Lower bounds from smaller clusters, for a biexciton with hole mass 1.5 and electron mass 1 in a plane

Four point charges move in a continuous plane, with H = Σ pᵢ²/2mᵢ + Σᵢ<ⱼ qᵢqⱼ/rᵢⱼ and ħ = 1. Particles 1 to 4 have charges +1, +1, −1, −1 and masses 1.5, 1.5, 1, 1. E is the bottom of the spectrum, at zero total momentum, with identical particles symmetric in space. Labels such as 13 name groups of particles. Bound E by splitting H.

Bounds are rounded outwards (lower ones down, upper ones up). Gaps, and percentages of them, come from the printed numbers.

If H is split into pieces, E is at least the sum of their ground energies. An attraction −g/r with kinetic energy νk²/2, where the momentum k is conjugate to the separation, has the ground energy −2g²/ν. An isolated pair has ν = 1/mᵢ + 1/mⱼ:
attracting pairs | g | ν | energy alone
13, 14, 23, 24 | 1 | 5/3 | −1.2

Drop the repulsions (12, 34) and divide each particle's kinetic energy equally among its attractions. Rounded down, the pairs get ν₁₃ = ν₁₄ = ν₂₃ = ν₂₄ = 5/6, so E ≥ −2[4 × 1/(5/6)] = −9.6000. Tuning the shares was found to gain under 1%.

At zero total momentum p₁ can be eliminated, and any combination Σcₙpₙ with cⱼ − cᵢ = 1 (and c₁ = 0) is conjugate to the separation of i and j. A semidefinite program picks
k₁₃ = 0.526p₂ + p₃ + 0.356p₄, ν₁₃ = 1.204
k₁₄ = 0.526p₂ + 0.356p₃ + p₄, ν₁₄ = 1.204
k₂₃ = −0.526p₂ + 0.474p₃ − 0.169p₄, ν₂₃ = 1.204
k₂₄ = −0.526p₂ − 0.169p₃ + 0.474p₄, ν₂₄ = 1.204
To three decimals, Σνk² is 1.332p₂² + 1.661p₃² + 1.661p₄² + 1.331p₂·p₃ + 1.331p₂·p₄ + 1.329p₃·p₄, and twice the kinetic energy is 1.333p₂² + 1.667p₃² + 1.667p₄² + 1.333p₂·p₃ + 1.333p₂·p₄ + 1.333p₃·p₄. Unrounded, the latter minus the former is positive semidefinite. So E ≥ −2[4 × 1/1.204] ≥ −6.6446.

A triple can also keep part of a repulsion. Each takes a positive part of the kinetic form, which fixes its three ν (rounded here, with their shares of the isolated values; the rest of each is spent in triples that lack that pair). Its energy is at least inf (hφ)/φ for its Hamiltonian h and any φ > 0 (Barta). Here log φ is a polynomial of 255 terms in compactified distances, and Bernstein expansions verify the infimum. With optimized shares:
134 (and likewise 234): potential −0.47/r₁₃ − 0.47/r₁₄ + 0.5/r₃₄, with ν₁₃ = 0.7058 (42%), ν₁₄ = 0.7058 (42%), ν₃₄ = 0.1866 (9.3%). Its pair 13 alone would have −0.6260, and the triple is above −0.72471.
123 (and likewise 124): potential −0.53/r₁₃ − 0.53/r₂₃ + 0.5/r₁₂, with ν₁₃ = 0.8716 (52%), ν₂₃ = 0.8716 (52%), ν₁₂ = 0.1402 (11%). Its pair 13 alone would have −0.6446, and the triple is above −0.81973.
So E ≥ −2 × 0.72471 − 2 × 0.81973 ≥ −3.0889.

From above, 200 correlated Gaussians give E ≤ −2.6374, in ball arithmetic. Relative to that energy:
pieces | E ≥ | gap | seconds
pairs, equal shares | −9.6000 | 264% | –
pairs, mixed momenta | −6.6446 | 152% | 0.02
triples | −3.0889 | 17% | 99
Thus −3.0889 ≤ E ≤ −2.6374, from the row for triples. Triples close 89% of the gap that pairs leave.

The rest is uncertified. The triples' own trial energies add up to −3.0646, so up to about 5.4% of their gap comes from bounding them, and the rest from the splitting. With the repulsions dropped, the best triples would give about −6.35. In the Gaussian state the repulsion is 1.04 (12) and 1.03 (34), or 52% of the pairs' gap of 4.0072. Each triple's mean in that state exceeds its bound. The last column is the loss, relative to |E|, of the best splitting without that triple and its copies.
triple | mean | excess, over all copies | loss without it
134 (×2) | −0.60151 | 0.24640 | 47%
123 (×2) | −0.71720 | 0.20506 | 55%

The relaxations' optimal ⟨1/r⟩, beside the Gaussian state's:
pairs | coupling | pairs' optimum | triples' optimum | Gaussians
12 | +1 | dropped | 0.93 | 1.04
13, 14, 23, 24 | −1 | 3.32 | 2.0 | 1.84
34 | +1 | dropped | 0.84 | 1.03